A strict-correlation bound on the ground state of three electrons hopping on 8 sites of a square lattice

A finite lattice model has three spin-polarized electrons, at most one per site. The sites are A (0,0), B (1,0), C (0,1), D (1,1), E (2,1), F (0,2), G (1,2), H (2,2):

  A B
  C D E
  F G H

The Coulomb pair energy 60/r is rounded to w = 60, 42, 30, 27, 21 at squared distances r² = 1, 2, 4, 5, 8. An attraction −w to B (−90 on the site itself) gives the rounded site energies v = A −60, B −90, C −42, D −60, E −42, F −27, G −30, H −27. With n_i counting the particles on site i, the Hamiltonian is Ĥ = T + Σ v_i n_i + W, where W is the total repulsion and T hops with amplitude −t = −3 along the bonds AB, AC, BD, CD, CF, DE, DG, EH, FG, GH. E₀ is its lowest eigenvalue.

Bounds are rounded outwards (lower ones down, upper ones up). Gaps come from the printed numbers.

The pair energies are
   B  C  D  E  F  G  H
A 60 60 42 27 30 27 21
B    42 60 42 27 30 27
C       60 30 60 42 27
D          60 42 60 42
E             27 42 60
F                60 30
G                   60

Upper bounds. Without hopping, the best configuration (list of occupied sites) is ABH, with repulsion 60 + 21 + 27 = 108 and site energy −177, so E₀ ≤ −69. A trial vector from diagonalizing 56 states gives E₀ ≤ −73.16, with ⟨n⟩ = A 0.79, B 0.99, C 0.18, D 0.02, E 0.15, F 0.03, G 0.10, H 0.74. Gaps are relative to the 4.16 that hopping gains.

Lower bounds. For any potential u, Ĥ = (T + Σ (v_i + u_i) n_i) + (W − Σ u_i n_i). The first part describes free fermions, and is at least the sum of its lowest filled levels, which are rounded down here. The second is classical, and is at least its minimum over the 56 configurations.
1. Take u = 0. The filled levels sum to −90.60 − 61.00 − 60.16 = −211.76. The classical minimum is 81, at AFH. So E₀ ≥ −130.76 (gap 1385%).
2. Take u = −v, which leaves bare hopping. The filled levels sum to −8.03 − 4.25 − 2.75 = −15.03. The classical minimum is 108 − 177 = −69, at ABH. So E₀ ≥ −84.03 (gap 261%).
3. Take the mean field of the trial occupations, Σ_{j≠i} w_ij ⟨n_j⟩, rounded and shifted: u = (29, 21, 56, 86, 54, 29, 47, 0). The filled levels sum to −69.34 − 30.97 − 27.44 = −127.75. The classical minimum is 150 − 196 = −46, at CDE. So E₀ ≥ −173.75 (gap 2418%).
4. Maximize over u, which is Kohn–Sham theory with the strictly correlated functional, and round: u = (34, 53, 22, 50, 18, 4, 9, 0). The filled levels sum to −38.15 − 30.11 − 27.19 = −95.45. The classical minimum is 117 − 96 = 21, at ABG (tied with ABH, ADH, BCE, BCH and BEF). So E₀ ≥ −74.45 (gap 31%).

Before u is rounded, mixtures of the free ground states and of the classical minima share one density, A 0.53, B 0.97, C 0.25, D 0.03, E 0.22, F 0.22, G 0.14, H 0.63 (uncertified; rounding makes them total 2.99). The determinant of the filled levels is itself a trial state, with energy at most −70.1. The gap of 1.29 has two sources: the trial vector lies 0.69 above step 4's sum of levels and 0.60 above its classical minimum. Eight of the vector's likeliest configurations are
configuration | repulsion W | Σu | W − Σu above its minimum | probability
ABH | 60 + 21 + 27 = 108 | 87 | 0 | 0.581
BCH | 42 + 27 + 27 = 96 | 75 | 0 | 0.134
ABE | 60 + 27 + 42 = 129 | 105 | 3 | 0.098
ABG | 60 + 27 + 30 = 117 | 96 | 0 | 0.092
BCE | 42 + 42 + 30 = 114 | 93 | 0 | 0.038
BFH | 27 + 27 + 30 = 84 | 57 | 6 | 0.014
BEF | 42 + 27 + 27 = 96 | 75 | 0 | 0.012
BCG | 42 + 30 + 42 = 114 | 84 | 9 | 0.0076

Changing the hopping, with u optimized anew and each gap relative to that hopping's gain:
t | E₀ ≥, with u = 0 | E₀ ≥, best u | E₀ ≤ | gap
1 | −129.2 | −69.652 | −69.525 | 24%
3 | −130.8 | −74.45 | −73.16 | 31%
10 | −145.5 | −103.15 | −96.91 | 22%
30 | −223.5 | −196.37 | −185.43 | 9.4%
100 | −562.9 | −539.12 | −527.04 | 2.6%